Two-dimensional H at the tip of a wedge, odd in x: finding a lower bound with a short, complete proof

An electron moves in the xz plane at distance r from a nucleus of charge 1 fixed at the origin. A hard wall confines it to z ≥ −0.5r. E is the lowest level that is odd in x. In atomic units
  H = −∇²/2 + V, with V = −1/r.
A large variational calculation gives E ≈ −0.125000 (computed), and the continuum for this symmetry starts at 0. The task is to prove a lower bound without a basis set.

The configurations are |z| ≤ r with z ≥ −0.5r. The lowest state is unique and has no nodes beyond those that its symmetry forces, so it is χ times a function of r and z, where χ = x. As ∇²χ = 0, ∇²(χf) = χΔf, where Δf = ∇²f + 2∇χ·∇f/χ. Then
  |∇r|² = 1, |∇z|² = 1, ∇r·∇z = z/r, Δr = 3/r, Δz = 0.

The local energy of φ = χ exp(−S) is
  W = Hφ/φ = V + ΔS/2 − |∇S|²/2.
For any state ψ of this form, integration by parts gives ⟨ψ|H − W|ψ⟩ = ∫|∇ψ − ψ∇φ/φ|²/2 ≥ 0, so E ≥ inf W (Barta's inequality). Here S must be finite inside the region. It may have cusps, but no kink across a line, which would add a delta function to W. To be checked by hand, the proof must be short, so allow at most 30 terms in the numerator of W minus a constant, as one fraction in r and z. Limits are for ε → 0⁺. Proved bounds are rounded outwards.

A beam search adds simple terms to S one at a time, within that limit, with constants sized from the variational calculation. At each step it keeps up to three forms of S, judged by their gap to the computed E and the length of the numerator, and in all it tries about 80. It sets aside any that all but reach the computed E. The steps below retrace the start of the winning form, and show in hindsight that all but the last fall short of the final bound. Each new term is compared with others that are picked afterwards, from those that do clearly worse, or from the best few of those that are too long for the search.

Start with S = αr + β ln(r) + γ ln(0.5r + z), for which
  W = β/r² + (3α − 2)/(2r) + 3γ/(4r(0.5r + z)) − (4γ² + 5γ)/(8(0.5r + z)²) − γz/(2r(0.5r + z)²) − (β/r + α + 0.5γ/(0.5r + z))²/2 − γz(β/r + α + 0.5γ/(0.5r + z))/(r(0.5r + z)).
A search over simple configurations finds a few that bound inf W from above.
  At r = 2.5, z = 0 (at 90° to +z), W is W₁ = −α²/2 − 2αβ/5 − 2αγ/5 − 2β²/25 − 4βγ/25 − 2γ²/5 + 3α/5 + 4β/25 − 4γ/25 − 2/5.
  At r = 15, z = 0 (at 90° to +z), W is W₂ = −α²/2 − αβ/15 − αγ/15 − β²/450 − βγ/225 − γ²/90 + α/10 + β/225 − γ/225 − 1/15.
So inf W ≤ 2W₁/3 + W₂/3 = −α²/2 − 13αβ/45 − 13αγ/45 − 73β²/1350 − 73βγ/675 − 73γ²/270 + 13α/30 + 73β/675 − 73γ/675 − 13/45, which is concave. Whatever the coefficients, that is at most −0.135.

Some candidates for a term δf, with all the coefficients optimized (computed):
  f | terms in the numerator | best δ | inf W
  ln(2r + z) | 15 | 0.48 | −0.1282
  z²/r | 15 | 0.0034 | −0.1382
  z³/r² | 18 | no gain (meaning under about 1% of what is left to gain)
  rz | 18 | no gain
  z²/(3 + r)² | 41 | 0.048 | −0.1377
  ln(3 + r − z) | 22 | −0.027 | −0.1379
Another candidate within the limit, ln(r + z), does better at this step. But the winning form has f = ln(2r + z), for which Δf = (7r + 2z)/(r(2r + z)²), so that S = αr + β ln(r) + γ ln(0.5r + z) + δ ln(2r + z).
The winning form has two more terms, r/(r + z) and z²/r², which raise inf W to about −0.12527 (computed). But no short proof is found beyond this step, so stop here.
This step's optimum has α ≈ 0.506, β ≈ −0.129, γ ≈ −0.830 and δ ≈ 0.483. To leave room to round the coefficients, aim for E ≥ −0.1285. No short proof of that is found, nor of E ≥ −0.129, so settle for E ≥ −0.13.

Round the coefficients to fractions one at a time, optimizing the rest again. Repeat with larger denominators, and keep the shortest proof found. With S = r/2 − ln(r)/10 − 33 ln(0.5r + z)/40 + 19 ln(2r + z)/40,
  ∂S/∂r = −1/(10r) + 1/2 + 19/(20(2r + z)) − 33/(80(0.5r + z)) = (−36r² + 23rz − 8z² + 40r³ + 100r²z + 40rz²)/(40r(2r + z)(r + 2z))
  ∂S/∂z = 19/(40(2r + z)) − 33/(40(0.5r + z)) = −(113r + 28z)/(40(2r + z)(r + 2z))
  ΔS = −1/(5r²) + 3/(2r) + 57/(20r(2r + z)) − 19/(8(2r + z)²) − 19z/(10r(2r + z)²) − 99/(80r(0.5r + z)) + 33/(32(0.5r + z)²) + 33z/(40r(0.5r + z)²)
Multiply W + 0.13 by D = 3200r²(2r + z)²(r + 2z)², which is positive, one part at a time:
  D(V + 0.13) = −12800r⁵ − 64000r⁴z − 105600r³z² − 64000r²z³ − 12800rz⁴ + 1664r⁶ + 8320r⁵z + 13728r⁴z² + 8320r³z³ + 1664r²z⁴
  DΔS/2 = 14600r⁴ + 16400r³z + 8880r²z² − 2960rz³ − 1280z⁴ + 9600r⁵ + 48000r⁴z + 79200r³z² + 48000r²z³ + 9600rz⁴
  D|∇S|²/2 = (−36r² + 23rz − 8z² + 40r³ + 100r²z + 40rz²)² − 2z(113r + 28z)(−36r² + 23rz − 8z² + 40r³ + 100r²z + 40rz²) + r²(113r + 28z)²
    = 14065r⁴ + 12808r³z − 1293r²z² + 152rz³ + 512z⁴ − 2880r⁵ − 14400r⁴z − 23760r³z² − 14400r²z³ − 2880rz⁴ + 1600r⁶ + 8000r⁵z + 13200r⁴z² + 8000r³z³ + 1600r²z⁴
  N = D(W + 0.13) = 535r⁴ + 3592r³z + 10173r²z² − 3112rz³ − 1792z⁴ − 320r⁵ − 1600r⁴z − 2640r³z² − 1600r²z³ − 320rz⁴ + 64r⁶ + 320r⁵z + 528r⁴z² + 320r³z³ + 64r²z⁴
Put z = 3rv/2 − r/2, with r ≥ 0 and 0 ≤ v ≤ 1. Then
  4N = 27r⁴N₁
  N₁ = 231 − 1782v + 4051v² − 240rv² + 236v³ + 48r²v² − 480rv³ − 1344v⁴ + 96r²v³ − 240rv⁴ + 48r²v⁴
    Its terms come closest to cancelling near r = 2.5, v = 0.27, so try simple squares, including some that are small there, and choose among them by linear programming:
    = 110(1 − 4v)²(1 − v²) + 5v²(1 + 2v + v²)(8 − 3r)² + 30(1 − 4v)²(1 − v) + 181(1 − 3v)²(1 − v)/2 + 1/2 + 3v/2 + 7v²/2 + 21v³/2 + 3r²v² + 96v⁴ + 6r²v³ + 3r²v⁴
In the final forms, every term is a product of squares and of factors that are nonnegative in the allowed ranges, so W ≥ −0.13 everywhere, and E ≥ −0.13.